Free energy of the spin-½ XXZ model on the hexagonal diamond lattice at T = 8

The infinite hexagonal diamond lattice has sites A, B, C and D in each cell (x,y,z). The bonds are A–B, A–B(−1,0,0), A–B(0,−1,0), A–D(0,0,−1), B–C, C–D, C–D(1,0,0), C–D(0,1,0) and their translates, where a bare letter means cell 0. Each site has Pauli matrices X, Y, Z, and H is the sum of −XᵢXⱼ − YᵢYⱼ − 3 ZᵢZⱼ over bonds. Bound f = −T ln tr e^(−H/T) per site.

Bounds are rounded outwards (lower ones down, upper ones up). Gaps and their scale Δ come from the printed numbers, and Δ is rounded up.

Cover the lattice with copies of a tile of N sites. The product of their Gibbs states gives Nf ≤ −T ln tr e^(−H_tile/T) + ⟨cut bonds⟩ (Gibbs–Bogoliubov). For a lower bound, put bonds related by H's symmetries in one class, and divide each coupling in the tile by the share of its class that the tiles keep. H is then the mean of that tiling's symmetric images, and as f is concave in H, Nf is at least the scaled tile's free energy.

The tile 1 = A, 2 = B, 3 = C, 4 = D has these levels, with Sᶻ = ΣZᵢ/2.
Sᶻ = 0: on ↑↑↓↓, ↑↓↑↓, ↑↓↓↑, ↓↑↑↓, ↓↑↓↑, ↓↓↑↑, [−3, −2, 0, 0, 0, 0; −2, 9, −2, −2, 0, 0; 0, −2, 3, 0, −2, 0; 0, −2, 0, 3, −2, 0; 0, 0, −2, −2, 9, −2; 0, 0, 0, 0, −2, −3] gives −3.404, 3 − 2√10, 1.178, 3, 3 + 2√10, 11.226
Sᶻ = ±1: on ↑↑↑↓, ↑↑↓↑, ↑↓↑↑, ↓↑↑↑, [−3, −2, 0, 0; −2, 3, −2, 0; 0, −2, 3, −2; 0, 0, −2, −3] gives −1 − 2√2, 1 − 2√5, −1 + 2√2, 1 + 2√5
Sᶻ = ±2: −9
With them unrounded, the trace is 2e^(9/8) + 2e^(0.48) + 2e^(0.43) + e^(0.43) + e^(0.42) + … ≈ 20.229, and the cut bonds average zero, so f ≤ −6.0142. Scaling 1–2, 3–4 by 3 and 2–3 by 2 makes the trace 2e^(3) + e^(1.57) + e^(1.55) + 2e^(1.15) + 2e^(1) + … ≈ 63.776, so f ≥ −8.3108.

These are the bounds from the most compact tiles found, with times that leave out that search.
N | bonds kept | f ≥ | f ≤ | time
4 | 3 of 8 | −8.3108 | −6.0142 | 0.02 s
8 | 8 of 16 | −7.7920 | −6.1687 | 0.04 s
12 | 15 of 24 | −7.4826 | −6.3266 | 3 s

Now order the sites by z, then y, then x, then letter. Give each a shield, a few earlier sites, and let h be its bonds to earlier sites. By strong subadditivity, f is at least the mean over sites of ⟨h⟩ − T[S(site and shield) − S(shield)]. Each term alone is at least −T ln λmax(R), where R is e^(−h/T) traced over the site.
A has the earlier neighbours B(−1,0,0), B(0,−1,0), D(0,0,−1), and R has eigenvalues 2.164 (×4), 2.319 (×2), 3.459 (×2). Its shield then grows by D(0,1,−1), B(1,−1,0).
B has the earlier neighbour A, and R = 2.164. Its shield then grows by D(0,1,−1), B(1,−1,0), D(1,0,−1), C(−1,0,0).
C has the earlier neighbour B, and R = 2.164. Its shield then grows by C(−1,0,0), C(1,−1,0), C(0,−1,0), C(2,−1,0).
D has the earlier neighbours C, C(−1,0,0), C(0,−1,0), and R has eigenvalues 2.164 (×4), 2.319 (×2), 3.459 (×2). Its shield then grows by D(−1,0,0), D(1,−1,0).
So −2 ln(3.459 × 2.164 × 2.164 × 3.459) gives f ≥ −8.06. The Markov entropy decomposition instead minimizes that mean over density matrices that agree wherever their images under H's symmetries overlap, with shields grown to k sites. Its gap to the best tiling's f ≤ −6.3266 is given relative to Δ = 1.45, the most that the best lower bound lets f lie below −T ln 2.
k | unknown averages | f ≥ | gap/Δ | time
1 | 21 | −7.6674 | 92% | 0.3 s
2 | 23 | −7.3218 | 69% | 0.2 s
3 | 51 | −7.3184 | 68% | 0.5 s
4 | 215 | −7.0905 | 53% | 2 s
5 | 974 | −6.9926 | 46% | 10 s

These are some uncertified averages in the density matrices that attain those bounds, with a dash where none of them holds the sites.
average | k = 1 | k = 2 | k = 5
⟨XX⟩ on A, B | 0.032 | 0.043 | 0.054
⟨ZZ⟩ on A, B | 0.627 | 0.587 | 0.512
⟨XX⟩ on A, D(0,0,−1) | 0.050 | 0.033 | 0.050
⟨ZZ⟩ on A, D(0,0,−1) | 0.595 | 0.607 | 0.528
⟨ZZ⟩ on B(−1,0,0), B(0,−1,0) | 0.976 | 0.611 | 0.429
⟨ZZ⟩ on B(−1,0,0), D(0,0,−1) | 0.924 | 0.589 | 0.457
⟨ZZ⟩ on A, D(0,1,−1) | – | 0.982 | 0.500

With translations as the only lattice symmetry, k = 4 gives −7.1854. For comparison, the high-temperature series −T ln 2 − 11T⁻¹ + 6T⁻² + (311/6)T⁻³ is no bound. It is set beside the bounds on f here.
T | k = 4 ≥ | tiles ≤ | series
32 | −22.522 | −22.391 | −22.517
16 | −11.784 | −11.501 | −11.742
8 | −7.091 | −6.326 | −6.725
4 | −6.034 | −4.254 | −4.338
2 | −6.001 | −3.871 | 1.093